Frustrated O(6) quantum rotors on the lattice of corner-sharing octahedra

Each site of the infinite lattice of corner-sharing octahedra (the anion sites of a cubic perovskite) has a unit vector n with 6 components, whose squared angular momentum L² has levels l(l + 4). A site has 8 neighbours.
H = ½ Σ L_i² + 3 Σ_⟨ij⟩ n_i·n_j.
Bound the ground-state energy per site, e.

Bounds are rounded outwards (lower ones down, upper ones up). Gaps come from the printed bounds.

Write the coupling as −12n·γn, where the matrix γ has −1/8 on bonds. Since (Σ n)² ≥ 0 on each triangle, −1 ≤ γ ≤ 1/2, and dropping L² gives e ≥ −6. Next give each bond the share |γ_ij| of its ends' kinetic energy. Its ground state is rotation invariant, and there it is |γ_ij| times the pendulum L² − 24 cos θ, with cos θ = −n_i·n_j, which is tridiagonal on the zonal harmonics C_l, since cos θ C_l = ((l + 4)C_(l+1) + l C_(l−1))/(2l + 4). Its off-diagonal entries are negative, so putting any positive numbers in place of the C_l bounds it by the least ratio of a row's value to its C_l. Successive ratios C_l/C_(l−1) = 0.444, 0.332, 0.255, 0.204, 0.214, 1, 1, … give at least −10.67. The shares add up to ½ per site, so e ≥ −5.335.

Completing a square gives L_i² ≥ div F_i − F_i² for any tangent field F_i. For a matrix B = b(γ), let F_i be the part of (Bn)_i tangent to the sphere, and s = n_i·(Bn)_i. Then L_i² ≥ 5(B_ii − s) + s² − (Bn)_i², and s² − 5s ≥ −25/4. What is left of H is a quadratic form in unit vectors, which its extreme eigenvalue bounds, so
e ≥ (5/2) tr b − 25/8 − ½ max(b² + 24γ),
with the trace taken per site and the maximum over −1 ≤ γ ≤ 1/2. Closed walks give tr γ² = 8/8² = 1/8, tr γ³ = −16/8³ = −1/32, tr γ⁴ = 168/8⁴, tr γ⁵ = −720/8⁵ and tr γ⁶ = 5408/8⁶, while tr γ = 0.
b = 3.38 − 2.92γ has tr b = 3.38 and b² + 24γ = 11.4244 + 4.2608γ + 8.5264γ² ≤ 15.69, so e ≥ −2.520.
b = 3.65 − 3.67γ − 1.94γ² has tr b = 3.4075 and b² + 24γ = 13.3225 − 2.791γ − 0.6931γ² + 14.2396γ³ + 3.7636γ⁴ ≤ 13.77, so e ≥ −1.492.
b = 3.64 − 3.44γ − 2.41γ² − 1.43γ³ has tr b ≈ 3.38344 and b² + 24γ = 13.2496 − 1.0432γ − 5.7112γ² + 6.1704γ³ + 15.6465γ⁴ + 6.8926γ⁵ + 2.0449γ⁶ ≤ 13.297, so e ≥ −1.315.
The spherical model's b = √(12.107 − 24γ) has tr b ≥ 3.2296 by Gauss quadrature, so e ≥ −1.105.

From above, independent rotors with |ψ|² = exp(κ cos θ), about axes that sum to zero on each triangle, have ⟨cos θ⟩ = m(κ) = I₃(κ)/I₂(κ) and energy (5/8)κm − 6m². At κ = 3.8, m = 0.5031 and e ≤ −0.323. Let |ψ|² be the distribution of the directions of Gaussian vectors, each component with covariance R = (12 + 0.86 − 24γ)^(−1/2). Their correlation ρ ≤ −0.13469 across bonds gives ⟨n_i·n_j⟩ = (75π/256)ρ ₂F₁(½, ½; 4; ρ²) ≤ −0.12410. The kinetic energy is ⅛ of the Fisher information under rotations, which forgetting the lengths can't raise. So it is at most (15/4)(R_ii (R⁻¹)_ii − 1) ≤ 0.69692, and e ≤ 0.69692 − 12 × 0.12410 ≤ −0.792.

The table collects the lower bounds, by the degree of b. Gaps to −0.792 are relative to the best trial state's |e|, 0.792.
method | e ≥ | gap | seconds
single bonds | −5.335 | 574% | –
degree 1 | −2.520 | 218% | 0.003
degree 2 | −1.492 | 88% | 0.006
degree 3 | −1.315 | 66% | 0.006
degree 5 | −1.163 | 47% | 0.01
degree 8 | −1.115 | 41% | 0.1
square root | −1.105 | 40% | 0.2
So −1.105 ≤ e ≤ −0.792. Second-order perturbation theory gives −(4 × 9)/30 ≈ −1.200, below the proved floor.

With the coupling scaled, and the better lower bound's gap relative to the size of the upper bound:
factor | e ≥ (bonds) | e ≥ (square root) | e ≤ | state | gap
1/8 | −0.1462 | −0.0213 | −0.0152 | Gaussian | 40%
1/4 | −0.5460 | −0.0814 | −0.0586 | Gaussian | 39%
1/2 | −1.830 | −0.303 | −0.220 | Gaussian | 38%
2 | −13.77 | −3.79 | −2.65 | product | 43%
4 | −32.72 | −11.10 | −9.54 | product | 16%
16 | −159.48 | −67.07 | −64.19 | product | 4.5%